An angle-dependent inverse-square term in two dimensions

(a) In polar coordinates in two dimensions, let K = −∇² + r² + V(θ)/r² with V = (1/10) cos θ (ħ²/2m = 1). Decide whether K is bounded below among states odd in θ, and if so enclose its lowest energy E₀ there.
(b) As in (a), with V = (1/2) cos θ.
(c) As in (a), with V = 2 cos θ.

Bounds are rounded outwards (lower ones down, upper ones up). Gaps and percentages come from the rounded numbers as printed.

(a) Let Λ be the lowest level among states odd in θ of the angular operator H = −d²/dθ² + V. The radial problem has Λ/r², so by Hardy's inequality K is bounded below in this sector if Λ > 0, and not if Λ < 0. Writing ψ = f(θ) sin θ turns H into −Δ + V on f, where Δf = f″ + 2f′ cot θ, with weight sin²θ, and V gains the constant 1. With c = cos θ ∈ [−1, 1] and the constant 1 included, V = c/10 + 1.

For real W(θ), integrating ‖f′ + Wf‖² by parts gives H = A†A + U, with A = d/dθ + W and U = V + div W − W², where div W = W′ + 2W cot θ. As A†A ≥ 0, Λ ≥ inf U, and a number lies under U if the difference can be written with no negative term. With W = a sin θ, U = a²c² + (3a + 1/10)c + 1 − a², and inf U is largest near a = −0.0333. For W = −(1/30) sin θ,
  div W = −c/10 and W² = 1/900 − c²/900
  U = c²/900 + 899/900
  U − 899/900 = c²/900 ≥ 0
so Λ ≥ 899/900 > 0.998888.

Take f = 1 − c/30, so that f′ = (1/30) sin θ. Averaging over the normalized measure, ⟨cⁿ⁺²⟩/⟨cⁿ⟩ = (n + 1)/(n + 4) and odd moments vanish, so ⟨c²⟩ = 1/4. Then
  norm = ⟨c²/900 − c/15 + 1⟩ = 1/3600 + 1 = 3601/3600
  kinetic = ⟨−c²/900 + 1/900⟩ = −1/3600 + 1/900 = 1/1200
  potential = ⟨c³/9000 − c²/180 + c/30 + 1⟩ = −1/720 + 1 = 719/720
and Λ ≤ (1/1200 + 719/720)/(3601/3600) = 3598/3601 < 0.999167.

So K is bounded below in this sector. Its Friedrichs extension has E₀ = 2(1 + √Λ), which increases with Λ: E₀ ≥ 2(1 + √(899/900)) = 2 + √899/15 > 3.998888 and E₀ ≤ 2(1 + √(3598/3601)) < 3.999167.

So 3.998888 ≤ E₀ ≤ 3.999167, a gap of 0.0070% of E₀ itself. Numerically (uncertified) E₀ ≈ 3.9991666. On the same scale the lower bound misses it by 0.0070%, and the upper by under 0.0001%.

(b) With c = cos θ ∈ [−1, 1] and the constant 1 included, V = c/2 + 1.

With W = a sin θ, U = a²c² + (3a + 1/2)c + 1 − a², and inf U is largest near a = −0.165. For W = −(1/6) sin θ,
  div W = −c/2 and W² = 1/36 − c²/36
  U = c²/36 + 35/36
  U − 35/36 = c²/36 ≥ 0
so Λ ≥ 35/36 > 0.97222.

Take f = 1 − c/6, so that f′ = (1/6) sin θ. Averaging over the normalized measure, ⟨cⁿ⁺²⟩/⟨cⁿ⟩ = (n + 1)/(n + 4) and odd moments vanish, so ⟨c²⟩ = 1/4. Then
  norm = ⟨c²/36 − c/3 + 1⟩ = 1/144 + 1 = 145/144
  kinetic = ⟨−c²/36 + 1/36⟩ = −1/144 + 1/36 = 1/48
  potential = ⟨c³/72 − 5c²/36 + c/6 + 1⟩ = −5/144 + 1 = 139/144
and Λ ≤ (1/48 + 139/144)/(145/144) = 142/145 < 0.97932.

So K is bounded below in this sector. Its Friedrichs extension has E₀ = 2(1 + √Λ), which increases with Λ: E₀ ≥ 2(1 + √(35/36)) = 2 + √35/3 > 3.97202 and E₀ ≤ 2(1 + √(142/145)) = 2 + 2√20590/145 < 3.97921.

So 3.97202 ≤ E₀ ≤ 3.97921, a gap of 0.18% of E₀ itself. Numerically (uncertified) E₀ ≈ 3.979147. On the same scale the lower bound misses it by 0.18%, and the upper by 0.0016%.

(c) With c = cos θ ∈ [−1, 1] and the constant 1 included, V = 2c + 1.

With W = (bc + a) sin θ, U = b²c⁴ + 2abc³ + (a² − b² + 4b)c² + (−2ab + 3a + 2)c − a² − b + 1, and inf U is largest near a = −0.632 and b = −0.0738. For W = (−11c/150 − 19/30) sin θ,
  div W = −22c²/75 − 19c/10 + 11/150 and W² = −121c⁴/22500 − 209c³/2250 − 742c²/1875 + 209c/2250 + 361/900
  U = 121c⁴/22500 + 209c³/2250 + 64c²/625 + 8c/1125 + 121/180
  U − 67/100 = (32/5625)(c + 5/8)² + c²(c + 1)(121c/22500 + 1969/22500) + 23c²/2500 ≥ 0
so Λ ≥ 67/100 = 0.67.

Take f = 1 − 2c/3 + c²/6, so that f′ = (2/3 − c/3) sin θ. Averaging over the normalized measure, ⟨cⁿ⁺²⟩/⟨cⁿ⟩ = (n + 1)/(n + 4) and odd moments vanish, so ⟨c²⟩ = 1/4 and ⟨c⁴⟩ = 1/8. Then
  norm = ⟨c⁴/36 − 2c³/9 + 7c²/9 − 4c/3 + 1⟩ = 1/288 + 7/36 + 1 = 115/96
  kinetic = ⟨−c⁴/9 + 4c³/9 − c²/3 − 4c/9 + 4/9⟩ = −1/72 − 1/12 + 4/9 = 25/72
  potential = ⟨c⁵/18 − 5c⁴/12 + 4c³/3 − 17c²/9 + 2c/3 + 1⟩ = −5/96 − 17/36 + 1 = 137/288
and Λ ≤ (25/72 + 137/288)/(115/96) = 79/115 < 0.68696.

So K is bounded below in this sector. Its Friedrichs extension has E₀ = 2(1 + √Λ), which increases with Λ: E₀ ≥ 2(1 + √(67/100)) = 2 + √67/5 > 3.63707 and E₀ ≤ 2(1 + √(79/115)) = 2 + 2√9085/115 < 3.65766.

So 3.63707 ≤ E₀ ≤ 3.65766, a gap of 0.56% of E₀ itself. Numerically (uncertified) E₀ ≈ 3.657372. On the same scale the lower bound misses it by 0.56%, and the upper by 0.0079%.